A sum of squares for a compass model in a field on an infinite stub chain

Each site has a spin ½ with Pauli matrices X, Y, Z, and a string is a product of these. H is the sum of h over all shifts of the site numbers by multiples of 3. Enclose the ground-state energy per cell, e₀, for
  (a) h = −2Y₁Y₂ + X₁X₃ − 2Z₃Z₄ − Z₁ − Z₂ − 2Z₃
  (b) h = 3Y₁Y₂ + 3X₁X₃ + 3Z₃Z₄ − 2Y₁ − 2Y₂ − 2Y₃
  (c) h = Z₁Z₂ − 3Y₁Y₃ + 3X₃X₄ − X₁ − X₂ − X₃

Bounds are rounded outwards (lower ones down, upper ones up). Unless stated otherwise, percentages come from the rounded numbers as printed.

(a) Giving each term its own lowest eigenvalue, e₀ ≥ −9. The aim is to write the energy as a constant plus squares A†A, whose means cannot be negative. H is unchanged by shifts. Average the ground state over them, and write ≃ between operators that then have equal means. In A†A, two strings with real coefficients leave a cross term only if they commute, and a relative factor i reverses that. Take
  A₁ = 3 − Y₁Y₂ − 3Z₂
    A₁² = 19 − 6Y₁Y₂ − 18Z₂
  A₂ = 1 − Z₃Z₄ − Z₃ + Z₄
    A₂² = 4 − 4Z₃Z₄ − 4Z₃ + 4Z₄ ≃ 4 − 4Z₃Z₄ − 4Z₃ + 4Z₁
  A₃ = 10X₁ + 3X₃ + 9iY₁ − 5iZ₁Y₂
    A₃†A₃ = 215 + 60X₁X₃ − 180Z₁ − 100Y₁Y₂
Let W = 10A₁² + 90A₂² + 3A₃†A₃, and compare it with the energy term by term:
operator | coefficient in W | in 180h
Y₁Y₂ | 10·(−6) + 3·(−100) = −360 | −360
X₁X₃ | 3·60 = 180 | 180
Z₃Z₄ | 90·(−4) = −360 | −360
Z₁ | 90·4 + 3·(−180) = −180 | −180
Z₂ | 10·(−18) = −180 | −180
Z₃ | 90·(−4) = −360 | −360
1 | 10·19 + 90·4 + 3·215 = 1195 | 0
So 180h ≃ W − 1195. As ⟨W⟩ ≥ 0, e₀ ≥ −239/36 ≥ −6.6389.

For an upper bound, take the state (unnormalized, with Z = 1 on ↑), repeated every three sites:
  4|↑↑↑⟩ − |↑↓↓⟩ on sites 3, 4 and 5, with ⟨X₃⟩ = ⟨X₄⟩ = 0, ⟨Z₃⟩ = 1, ⟨Z₄⟩ = ⟨Z₅⟩ = ⟨Z₃Z₄⟩ = 15/17, ⟨Y₄Y₅⟩ = 8/17
A term's mean is the product of its parts' means in the blocks. This gives ⟨h⟩ = −2·(8/17) − 2·(15/17) − 15/17 − 15/17 − 2 = −110/17 ≤ −6.4705.

Hence −6.6389 ≤ e₀ ≤ −6.4705, a gap of 2.6% of the trial energy's depth below the spectrum's mean (at 0). A ring of 12 sites gives −6.541 (uncertified). Of the unrounded lower bound's slack in that ring, in shares rounded to add up, the squares in turn hold 14%, 35%, 51%.

(b) Term by term, e₀ ≥ −15. Average as before. Take
  A₁ = 7 + 8Y₁Y₂ − 4Y₁ − 4Y₂ + 2iX₁Z₃ + iX₁Y₃Z₄
    A₁†A₁ = 150 + 144Y₁Y₂ − 120Y₁ − 120Y₂ + 32Z₁Y₂Z₃ + 16Z₁Y₂Y₃Z₄ − 16Z₁Z₃ − 8Z₁Y₃Z₄
  A₂ = 3 + 3Z₃Z₄ + iZ₁X₃ − 2iZ₁Y₂X₃ − 2iZ₃X₄Y₅
    A₂†A₂ = 27 + 18Z₃Z₄ − 6Z₁Y₃Z₄ + 12Z₁Y₂Y₃Z₄ + 12Y₄Y₅ − 4Y₂ ≃ 27 + 18Z₃Z₄ − 6Z₁Y₃Z₄ + 12Z₁Y₂Y₃Z₄ + 12Y₁Y₂ − 4Y₂
  A₃ = 6X₁ + 9X₃ − iZ₁ − 4iZ₃ + 2iZ₁Y₂ − 5iY₃Z₄
    A₃†A₃ = 163 + 108X₁X₃ − 12Y₁ + 24Y₁Y₂ − 72Y₃ + 90Z₃Z₄ + 8Z₁Z₃ − 4Y₂ + 10Z₁Y₃Z₄ − 16Z₁Y₂Z₃ − 20Z₁Y₂Y₃Z₄
Let W = A₁†A₁ + 2A₂†A₂ + 2A₃†A₃:
operator | in W | in 72h
Y₁Y₂ | 144 + 2·12 + 2·24 = 216 | 216
X₁X₃ | 2·108 = 216 | 216
Z₃Z₄ | 2·18 + 2·90 = 216 | 216
Y₁ | −120 + 2·(−12) = −144 | −144
Y₂ | −120 + 2·(−4) + 2·(−4) = −136 | −144
Y₃ | 2·(−72) = −144 | −144
Z₁Y₂Z₃ | 32 + 2·(−16) = 0 | 0
Z₁Y₂Y₃Z₄ | 16 + 2·12 + 2·(−20) = 0 | 0
Z₁Z₃ | −16 + 2·8 = 0 | 0
Z₁Y₃Z₄ | −8 + 2·(−6) + 2·10 = 0 | 0
1 | 150 + 2·27 + 2·163 = 530 | 0
So 72h ≃ W − 530 − 8Y₂. As ⟨W⟩ ≥ 0 and no string's mean exceeds 1 in size, e₀ ≥ (−530 − 8)/72 = −269/36 ≥ −7.4723.

For an upper bound, take these blocks side by side, repeated every three sites:
  −2i|↑↑⟩ + 6|↑↓⟩ − 2|↓↑⟩ − i|↓↓⟩ on sites 1 and 3, with ⟨Y₁⟩ = ⟨X₁X₃⟩ = −4/9, ⟨Z₁⟩ = 7/9, ⟨Y₃⟩ = 28/45, ⟨Z₃⟩ = −29/45
  |↑⟩ + i|↓⟩ on site 2, with ⟨Y₂⟩ = 1
This gives ⟨h⟩ = 3·(−4/9) + 3·(−4/9) + 3·(−29/45)·(7/9) − 2·(−4/9) − 2 − 2·(28/45) = −881/135 ≤ −6.5259.

Hence −7.4723 ≤ e₀ ≤ −6.5259, a gap of 15% of the trial energy's depth below the spectrum's mean (at 0). A ring of 12 sites gives −7.040. The squares hold 18%, 34%, 48%, and the leftover terms 0%.

(c) Term by term, e₀ ≥ −10. Average as before. Take
  A₁ = 6 + 5Z₁Z₂ − X₁ − 4X₂ + 3iX₁Z₂Y₃
    A₁†A₁ = 87 + 60Z₁Z₂ − 12X₁ − 48X₂ − 30Y₁Y₃ + 8X₁X₂ − 24X₁Y₂Y₃
  A₂ = 8 − 5Y₁Y₃ + 6X₃X₄ − 2iY₁Z₃
    A₂†A₂ = 129 − 80Y₁Y₃ + 96X₃X₄ − 20X₃ − 24Y₁Y₃X₄
  A₃ = 9 − 6Y₁Y₃ + 7X₃X₄ − 2X₃ − X₄ − 2iY₁Z₂ + 2iZ₁Y₂
    A₃†A₃ = 179 − 108Y₁Y₃ + 130X₃X₄ − 50X₃ − 46X₄ + 12Y₁Y₃X₄ + 24X₁Y₂Y₃ − 8X₁X₂ ≃ 179 − 108Y₁Y₃ + 130X₃X₄ − 50X₃ − 46X₁ + 12Y₁Y₃X₄ + 24X₁Y₂Y₃ − 8X₁X₂
Let W = 2A₁†A₁ + A₂†A₂ + 2A₃†A₃:
operator | in W | in 120h
Z₁Z₂ | 2·60 = 120 | 120
Y₁Y₃ | 2·(−30) − 80 + 2·(−108) = −356 | −360
X₃X₄ | 96 + 2·130 = 356 | 360
X₁ | 2·(−12) + 2·(−46) = −116 | −120
X₂ | 2·(−48) = −96 | −120
X₃ | −20 + 2·(−50) = −120 | −120
X₁X₂ | 2·8 + 2·(−8) = 0 | 0
X₁Y₂Y₃ | 2·(−24) + 2·24 = 0 | 0
Y₁Y₃X₄ | −24 + 2·12 = 0 | 0
1 | 2·87 + 129 + 2·179 = 661 | 0
So 120h ≃ W − 661 − 4Y₁Y₃ + 4X₃X₄ − 4X₁ − 24X₂. Thus e₀ ≥ (−661 − 4 − 4 − 4 − 24)/120 = −697/120 ≥ −5.8084.

For an upper bound, take these blocks side by side, repeated every six sites:
  3|↑↑↑⟩ + 5|↑↑↓⟩ + 4|↑↓↑⟩ + 6|↑↓↓⟩ + 6|↓↑↑⟩ + 4|↓↑↓⟩ + 5|↓↓↑⟩ + 3|↓↓↓⟩ on sites 1, 2 and 3, with ⟨X₁⟩ = 38/43, ⟨X₂⟩ = 42/43, ⟨X₃⟩ = 39/43, ⟨Y₁Y₃⟩ = 18/43, ⟨Z₁Z₂⟩ = −9/43
  |↑↑↑⟩ − 3|↑↑↓⟩ + 2|↑↓↑⟩ − 4|↑↓↓⟩ − 4|↓↑↑⟩ + 2|↓↑↓⟩ − 3|↓↓↑⟩ + |↓↓↓⟩ on sites 4, 5 and 6, with ⟨X₄⟩ = −2/3, ⟨X₅⟩ = 14/15, ⟨X₆⟩ = −11/15, ⟨Y₄Y₆⟩ = 2/3, ⟨Z₄Z₅⟩ = −1/3
The terms of h and of its shift by 3 give e₀ ≤ [−9/43 − 3·(18/43) + 3·(39/43)·(−2/3) − 38/43 − 42/43 − 39/43 − 1/3 − 3·(2/3) + 3·(−11/15)·(38/43) + 2/3 − 14/15 + 11/15]/2 = −3179/645 ≤ −4.9286.

Hence −5.8084 ≤ e₀ ≤ −4.9286, a gap of 18% of the trial energy's depth below the spectrum's mean (at 0). A ring of 12 sites gives −5.129. The squares hold 24%, 17%, 50%, and the leftover terms 9%.